Ground-space overlaps and the gap of a 5-state chain with a matrix-product ground state

On an infinite chain with the states |0⟩, |1⟩, |2⟩, |3⟩, |4⟩, Ω has amplitudes ⋯A(s₁)A(s₂)⋯, where
A(0) = [[1,0,0], [0,2,0], [0,0,−1]]
A(1) = [[0,0,1], [−1,0,0], [0,−3,0]]
A(2) = [[1,0,0], [0,−2,0], [0,0,−1]]
A(3) = [[0,0,1], [3,0,0], [0,1,0]]
A(4) = [[0,1,0], [0,0,−2], [2,0,0]]
In H = Σhᵢ, each h projects 2 adjacent sites on the kernel of their density matrix in Ω. Bound the bulk gap Δ.

All bounds are rounded outwards (lower ones down, upper ones up). Percentages come from the printed bounds.

The entries of A(s₁)A(s₂) give the 2-site states that occur in Ω:
(1,1): |00⟩ + |02⟩ + 2|14⟩ + |20⟩ + |22⟩ + 2|34⟩ − |41⟩ + 3|43⟩
(1,2): |04⟩ − 3|11⟩ + |13⟩ + |24⟩ − 3|31⟩ + |33⟩ + 2|40⟩ − 2|42⟩
(1,3): |01⟩ + |03⟩ − |10⟩ − |12⟩ + |21⟩ + |23⟩ − |30⟩ − |32⟩ − 2|44⟩
(2,1): −2|01⟩ + 6|03⟩ − |10⟩ − |12⟩ + 2|21⟩ − 6|23⟩ + 3|30⟩ + 3|32⟩ − 4|44⟩
(2,2): 4|00⟩ − 4|02⟩ − |14⟩ − 4|20⟩ + 4|22⟩ + 3|34⟩ + 6|41⟩ − 2|43⟩
(2,3): −4|04⟩ − |11⟩ − |13⟩ + 4|24⟩ + 3|31⟩ + 3|33⟩ + 2|40⟩ + 2|42⟩
(3,1): −2|04⟩ + 3|11⟩ − 9|13⟩ − 2|24⟩ − |31⟩ + 3|33⟩ + 2|40⟩ + 2|42⟩
(3,2): 3|01⟩ − |03⟩ − 6|10⟩ + 6|12⟩ + 3|21⟩ − |23⟩ + 2|30⟩ − 2|32⟩ + 2|44⟩
(3,3): |00⟩ + |02⟩ + 6|14⟩ + |20⟩ + |22⟩ − 2|34⟩ + 2|41⟩ + 2|43⟩
They span 9 of 25 dimensions. Products of length 2 span all 3×3 matrices and 3 sites have exactly 9 zero-energy states. So on any longer stretch those differ only by their end indices, and Ω is the infinite chain's only one.

Lower bounds. Let εₘ be the least nonzero level of m consecutive terms with open ends. Terms more than 1 apart commute, so their products are ≥ 0, and ‖h‖ ≤ 1. Squaring the block and adding its translates, as Knabe did, then gives Δ ≥ (mεₘ − 1)/(m − 1), which no length below makes positive. A semidefinite program also finds a γ for which H² − γH splits into positive m-term pieces and positive distant products, so Δ ≥ γ.
m | largest matrix | εₘ ≥ | unknowns in the program | γ | seconds
2 | 42 | 0.0704 | 51 | fails (≈ −0.37) | 0.04
3 | 209 | 0.1042 | 2301 | 0.186 | 5

The transfer map E(X) = ΣA(s)XA(s)ᵀ is [[2,1,2], [10,8,4], [4,10,2]] on X₁₁,X₂₂,X₃₃ and [[0,−2,2], [6,0,−4], [2,−2,−2]] on X₁₂,X₂₃,X₃₁ (likewise transposed). From (x + 4)²(x − 14)(x² + 2x + 6)(x² − 2x + 8)² = 0 its top eigenvalue is λ = 14, with left eigenvector L = diag(2, 2, 1) and right R = diag(8, 34, 31). The next in modulus is −4, so the correlation length is 0.798.

Inner products of n-site ground states are entries of Eⁿ, here block by block:
E²: [[22,30,12], [116,114,60], [116,104,52]]; [[−8,−4,4], [−8,−4,20], [−16,0,16]]
E³: [[392,382,188], [1612,1628,808], [1480,1468,752]]; [[−16,8,−8], [16,−24,−40], [32,0,−64]]
They fix δ = ‖G_XY G_YZ − G_XYZ‖, where G projects on the zero-energy states of adjacent stretches X, Y, Z. Following Fannes, Nachtergaele and Werner, cover the chain by blocks XY of m terms, s = |X| = |Z| sites apart. Each is at least εₘ(1 − G), and those projectors add up to an operator with gap at least 1 − 2δ. Averaging over the s placements gives Δ ≥ (s/m)εₘ(1 − 2δ):
2+1+2 sites: δ ≤ 0.651, no bound
2+2+2 sites: δ ≤ 0.176, Δ ≥ (2/3)·0.1042·0.648 ≥ 0.0450
Nachtergaele's martingale method instead sorts an excitation by the leftmost site Z at which it leaves the ground space. If YZ has n sites and m terms, X is infinite and δ√n < 1, then Δ ≥ εₘ(1 − δ√n)²/m:
∞+2+1 sites: δ ≤ 0.209, δ√3 ≤ 0.362, Δ ≥ 0.0704·0.638²/2 ≥ 0.0143
∞+3+1 sites: δ ≤ 0.0425, δ√4 ≤ 0.085, Δ ≥ 0.1042·0.915²/3 ≥ 0.0290

One site has density matrix [[319,0,−225,0,0], [0,384,0,−88,0], [−225,0,319,0,0], [0,−88,0,240,0], [0,0,0,0,348]]/1610. A single mode Σₓe^(ikx)(Oₓ − ⟨O⟩)Ω is orthogonal to Ω, so Δ is at most its energy f/S, where f and S are the Fourier sums over all x of ⟨O₀†HOₓ⟩ and of the connected Cₓ = ⟨O₀†Oₓ⟩. Cₓ and S come from unrounded values. The 9 best distinct bounds from the |s⟩⟨t|, with k the best multiple of π/2 or π/3 for each O:
O | ⟨O⟩ | C₀, C₁, C₂ | f | k | S | Δ ≤
|1⟩⟨0| | 0 | 319/1610, −0.0285, −31/39445 | 0.2186 − 0.03288 cos k | π | 0.2559 | 0.983
|1⟩⟨1| | 192/805 | 0.182, −0.0238, −0.00182 | 0.2028 − 0.006058 cos k | π | 0.2235 | 0.935
|1⟩⟨2| | 0 | 319/1610, 37/1610, −0.00753 | 0.219 + 0.0245 cos k | π/3 | 0.233 | 0.993
|3⟩⟨0| | 0 | 319/1610, 79/11270, −0.00854 | 0.2142 + 0.02644 cos k | π/2 | 0.2155 | 0.994
|3⟩⟨4| | 0 | 174/805, −109/5635, 0.00755 | 0.2066 + 0.004959 cos k | π | 0.2790 | 0.723
|4⟩⟨0| | 0 | 319/1610, −2/115, −0.00918 | 0.1956 − 0.009198 cos k | 2π/3 | 0.2263 | 0.885
|4⟩⟨2| | 0 | 319/1610, 82/5635, −0.0107 | 0.1956 + 0.01787 cos k | π/2 | 0.2191 | 0.893
|4⟩⟨3| | 0 | 24/161, −109/5635, 0.00755 | 0.15101 − 0.0069211 cos k | π | 0.21195 | 0.746
|4⟩⟨4| | 174/805 | 0.169, −0.0183, 0.00228 | 0.193 + 0.0170 cos k | π | 0.210 | 0.839
Optimizing a plane wave of one tensor that replaces the A's on 1, 2, 3 sites (36, 180, 900 parameters, 4 s) gives Δ ≤ 0.245, 0.226, 0.224 at k = π.

So 0.186 ≤ Δ ≤ 0.224, a width of 17% of the upper bound. Overlapping blocks reach 20% of the upper bound, and the martingale method 13%.